Effective mass along ∇y from the ground state's density, in a rectangular lattice with plane group p2gg

In the infinite continuum, H = −∇² + (∇²√ρ)/√ρ has ground state √ρ, where

ρ = 1 + 0.35 C₁ − 0.35 C₂ − 0.4 C₃
C₁ = cos x cos y
C₂ = sin 2x sin y
C₃ = cos 2y

The coordinates are the phases of the reciprocal basis vectors, in which ∇² = ∂x² + 1.5∂y². For small k along ∇y the lowest band is φ|k|². Bound φ = m/m*, which is also a mean-field condensate's superfluid fraction at this density.

Bounds are rounded outwards (lower ones down, upper ones up). Percentages come from the printed numbers.

For periodic u, the state √ρ exp(iκ(y + u)) has energy κ²J, where J = ⟨ρ|∇(y + u)|²⟩ is a mean over the cell. The best u is exact to order κ², so φ = min J/1.5. Subdividing the cell proves 0.24 ≤ ρ ≤ 1.77, so φ ≥ 0.24. By Cauchy–Schwarz, any conserved current also gives a lower bound. A uniform one gives φ ≥ 1/⟨1/ρ⟩ ≥ 0.81, and straight streamlines (Leggett) the mean of each line's harmonic mean, φ ≥ 0.82. At fixed y, ρ averages to 1 − 0.4 cos 2y, so the best u(y) gives the harmonic mean of that, φ ≤ 0.92.

Any u has a residual r = ∇·ρ∇(y + u), and correcting it would lower J by exactly ⟨r (−∇·ρ∇)⁻¹ r⟩. Replacing ρ there by its extremes puts the minimum between J − R/0.24 and J − R/1.77, where R = ⟨r (−∇²)⁻¹ r⟩. These twelve waves are needed, with −∇²f = tf:

wave | t | mean square
f₁ = cos x sin y | 2.5 | 1/4
f₂ = sin 2x cos y | 5.5 | 1/4
f₃ = sin 2y | 6 | 1/2
f₄ = sin x | 1 | 1/2
f₅ = sin x cos 2y | 7 | 1/4
f₆ = sin 3x | 9 | 1/2
f₇ = cos 2x sin 2y | 10 | 1/4
f₈ = cos x sin 3y | 14.5 | 1/4
f₉ = sin 3x cos 2y | 15 | 1/4
f₁₀ = sin 2x cos 3y | 17.5 | 1/4
f₁₁ = cos 4x sin 2y | 22 | 1/4
f₁₂ = sin 4y | 24 | 1/2

∇y·∇C₁ = −1.5 f₁, ∇y·∇C₂ = 1.5 f₂ and ∇y·∇C₃ = −3 f₃. So u = 0 has r = −0.525 f₁ − 0.525 f₂ + 1.2 f₃ and R = 0.525²×(1/4)/2.5 + 0.525²×(1/4)/5.5 + 1.2²×(1/2)/6 ≈ 0.1601, giving 0.55 ≤ φ ≤ 0.94, which gains nothing from below. Next vary u in f₁, f₂ and f₃.

−∇·(C₁∇f₁) = (3/4) f₃ + (5/4) f₇
−∇·(C₂∇f₁) = −(1/4) f₄ − (1/2) f₅ + (3/4) f₆ − (3/2) f₉
−∇·(C₃∇f₁) = (1/4) f₁ + (11/4) f₈
−∇·(C₁∇f₂) = (1/2) f₄ + (5/4) f₅ + (3/2) f₆ + (9/4) f₉
−∇·(C₂∇f₂) = (3/4) f₃ − (11/4) f₁₁
−∇·(C₃∇f₂) = (5/4) f₂ + (17/4) f₁₀
−∇·(C₁∇f₃) = (3/2) f₁ + (9/2) f₈
−∇·(C₂∇f₃) = (3/2) f₂ − (9/2) f₁₀
−∇·(C₃∇f₃) = 6 f₁₂

With coefficients c₁, c₂ and c₃, J = 1.5 + 0.2625 c₁ + 0.2625 c₂ − 1.2 c₃ + 0.6 c₁² + 0.2625 c₁c₃ + 1.25 c₂² − 0.2625 c₂c₃ + 3 c₃². Near its minimum, u = −0.26 f₁ − 0.08 f₂ + 0.21 f₃ has J ≈ 1.3297 and
r = −0.01125 f₁ − 0.01475 f₂ − 0.01275 f₃ + 0.03675 f₄ + 0.0805 f₅ − 0.02625 f₆ + 0.11375 f₇ − 0.61675 f₈ + 0.1995 f₉ − 0.46675 f₁₀ + 0.077 f₁₁ + 0.504 f₁₂.
Then R ≈ 0.0170 (its largest parts being 39% from f₈, 31% from f₁₂ and 18% from f₁₀), so 0.839 ≤ φ ≤ 0.881. The best u has the symmetry of ∇y·∇ρ, and all such waves up to a cutoff give:

symmetrized waves in u | J/1.5 ≤ | φ ≥ | φ ≤ | width/(1 − φ) | time
4 with t ≤ 6 | 0.886 | 0.839 | 0.880 | 32% | 0.7 ms
9 with t ≤ 14.5 | 0.881 | 0.847 | 0.877 | 23% | 0.5 ms
20 with t ≤ 29.5 | 0.8727 | 0.8663 | 0.8719 | 4.3% | 0.7 ms
45 with t ≤ 70 | 0.87079 | 0.87013 | 0.87070 | 0.44% | 1 ms
100 with t ≤ 154.5 | 0.870558 | 0.870536 | 0.870555 | 0.015% | 1 ms
221 with t ≤ 346 | 0.87054995 | 0.87054979 | 0.87054993 | 0.00011% | 4 ms

So 1.14869919 ≤ m*/m ≤ 1.14869938. Second order in ρ − 1 gives 1 − 0.1601/1.5, which is provably too high, by about 18% of 1 − φ. Along ∇x, φ lies in [0.965, 0.966], so that direction is lighter.

Changing the modulation gives:

ρ | second order | certified φ
1 + 0.175 C₁ − 0.175 C₂ − 0.2 C₃ | 0.973 | [0.971, 0.972]
1 − 0.175 C₁ + 0.175 C₂ + 0.2 C₃ | 0.973 | [0.973, 0.974]
1 − 0.35 C₂ − 0.4 C₃ | 0.912 | [0.908, 0.909]
1 + 0.35 C₁ − 0.4 C₃ | 0.902 | [0.879, 0.880]
1 + 0.35 C₁ − 0.35 C₂ | 0.973 | [0.971, 0.972]